The dipole moment μ_z of VO₂ from energy bounds alone

VO₂ lies in the yz plane, with z pointing from V along the bisector of its two equal bonds. It has V–O = 1.59 Å and ∠OVO = 112°. Ĥ is the Coulomb Hamiltonian of 17 electrons (22 more are frozen) in 11 orbitals: 7a₁² 4b₂² 8a₁² 5b₂² 1a₂² 9a₁² 3b₁² 6b₂² 10a₁¹ of Hartree–Fock (ROHF) in def2-TZVP, and the lowest 2 of the 5 virtual combinations closest to the MINAO space. Its rounded integrals define a finite-basis problem, not the continuum one. Energies are in mEh, with totals counted from E(ROHF) = −1092.572 Eh. The spin-averaged Fock levels are 7a₁ −1197 (86% on O), 4b₂ −1180 (88% on O), 8a₁ −538 (76% on O), 5b₂ −530 (70% on O), 1a₂ −482 (72% on O), 9a₁ −469 (90% on O), 3b₁ −454 (88% on O), 6b₂ −425 (99% on O), 10a₁ −177 (92% on V), 11a₁ 45 (92% on V) and 4b₁ 138 (88% on V). Percentages are uncertified weights of orbitals on sets of like atoms and, below, of vectors in excitations i → a of the ROHF determinant (only the largest are listed).

ψ is the lowest of 1391 ²A₁ states (in C₂v), and A is the dipole moment μ_z, Σqz over all charges q, about the centre of nuclear charge (in D). Operators are projected on these states. Enclose ⟨A⟩ in ψ from the concavity of the lowest energy of Ĥ + λA, using a sharp floor under the second level and these trial states, found anew at each λ in fixed orbitals: configuration interaction truncated by excitation rank. Bounds are rounded outwards. Widths are taken from the printed bounds; other table entries, intermediate steps and diagnostics use unrounded values.

As exceptions, the worked example's bounds on ⟨A⟩, its δ, each λ* and ratios quoted in the text come from the printed numbers. The Ritz bound U is rounded up, and Temple's L down.

Shell by shell, ROHF gives 21.320 (frozen electrons) − 2×2.092 (7a₁) − 2×2.053 (4b₂) − 2×1.884 (8a₁) − 2×1.354 (5b₂) − 2×1.348 (1a₂) − 2×2.197 (9a₁) − 2×2.056 (3b₁) − 2×2.217 (6b₂) + 1.561 (10a₁) ≈ −7.52. A's spectrum lies between A₋ = −8.6 and A₊ = 20.4. With ψ as a trial state, the lowest ²A₁ level of Ĥ + λ(A + 7.5) obeys E₀(λ) ≤ E₀(0) + λ(⟨A⟩ + 7.5). So ⟨A⟩ is enclosed by a Ritz bound U ≥ E₀(0) and Temple's L = E − σ²/(β − E) ≤ E₀(±λ), where E and σ are a trial state's mean energy and spread. β is the second level (at λ = 0, 67% 10a₁ → 11a₁) rounded down, and is proved by an untimed Cholesky factorization after lifting the lowest state. λ is in mEh per D.

CISDT (534 functions) has U = −14.010. At λ = 10, L = −12.1172 − 7.7404²/(138 + 12.1172) ≈ −12.517, so ⟨A⟩ ≥ −7.5 + (−12.517 + 14.010)/10 ≈ −7.36. At λ = −5, L = −15.9491 − 9.6305²/(85 + 15.9491) ≈ −16.868, so ⟨A⟩ ≤ −7.5 + (−14.010 + 16.868)/5 ≈ −6.92.
λ | E | σ | β | L | ⟨A⟩
−20 | −26.897 | 13.3 | 24 | −30.371 | ≤ −6.68
−10 | −18.670 | 10.6 | 66 | −19.992 | ≤ −6.90
−5 | −15.949 | 9.63 | 85 | −16.868 | ≤ −6.92
−2 | −14.698 | 9.15 | 96 | −15.455 | ≤ −6.77
−1 | −14.340 | 9.00 | 100 | −15.050 | ≤ −6.46
0 | −14.010 | 8.86 | 104 | −14.677 | –
2 | −13.433 | 8.60 | 111 | −14.027 | ≥ −7.51
5 | −12.761 | 8.24 | 121 | −13.269 | ≥ −7.36
10 | −12.117 | 7.74 | 138 | −12.517 | ≥ −7.36
20 | −12.365 | 7.03 | 168 | −12.639 | ≥ −7.44
50 | −21.691 | 6.24 | 236 | −21.842 | ≥ −7.66

Summed over excited states, the uncertified curvature −E₀″(0) is χ = 2×0.558²/220 (52% 3b₁ → 4b₁) + 2×0.636²/262 (22% 8a₁ → 10a₁) + 2×0.971²/276 (44% 8a₁ → 11a₁) + 2×0.953²/311 (42% 8a₁ → 11a₁) + … ≈ 0.0276. If the uncertainty δ = U − L(0) = 0.667 and χ stayed constant, ±λ would give a width of 2δ/λ + χλ, which is least, 0.38, at λ* = √(1.334/0.0276) ≈ 7.0. Of the actual 0.44, rounding aside, about 50% comes from the errors of L, 47% from curvature and the rest from the error of U.

For each trial space, trying round λ in a range set by λ*, the excitation gap and A's spread, and with the width in units of 0.338, the distance from ROHF's −7.521 to the uncertified true −7.183:
trial | dimension | ms each | δ | λ* | best λ tried | lower | upper | width
ROHF | 1 | <0.1 | 110 | 89 | 100, −10 | A₋ | 11 | 58
CIS | 13 | 0.3 | 110 | 89 | 100, −10 | −9 | 14 | 68
CISD | 123 | 2 | 20 | 38 | 50, −10 | −7.8 | −3.9 | 12
CISDT | 534 | 25 | 0.67 | 7.0 | 10, −5 | −7.36 | −6.92 | 1.3
CISDTQ | 1133 | 160 | 0.030 | 1.5 | ±2 | −7.224 | −7.137 | 0.26

From CISDT to CISDTQ, δ shrinks 22-fold and the width 5.1-fold. The ROHF value, −7.5211, is first excluded by CISDT, and CISDTQ proves that correlation in this space raises ⟨A⟩ by 0.297 to 0.385 D. ⟨A⟩ is negative, as CISD is the first to prove. Of the uncertified shift, 0.338, changes of occupation (chiefly 1a₂ −0.005, 9a₁ −0.009, 3b₁ −0.021, 11a₁ +0.018 and 4b₁ +0.027) supply 0.173. The other 0.165 is off-diagonal, A_pq times the density matrix, with its largest terms from 3b₁–4b₁ (2×0.934×0.0825 ≈ 0.15), 9a₁–10a₁ (2×1.02×0.0302 ≈ 0.062) and 10a₁–11a₁ (2×0.385×(−0.0627) ≈ −0.048).

Varying V–O, with new orbitals but λ kept near its best value above, CISDTQ gives:
V–O | ROHF value | β − U | δ | λ | lower | upper
1.40 Å | −6.4 | 97 | 0.044 | ±2 | −6.120 | −6.024
1.59 Å | −7.52 | 118 | 0.030 | ±2 | −7.224 | −7.137
1.70 Å | −8.05 | 117 | 0.033 | ±1 | −7.66 | −7.55

So ⟨A⟩ falls at each step from 1.40 Å to 1.70 Å.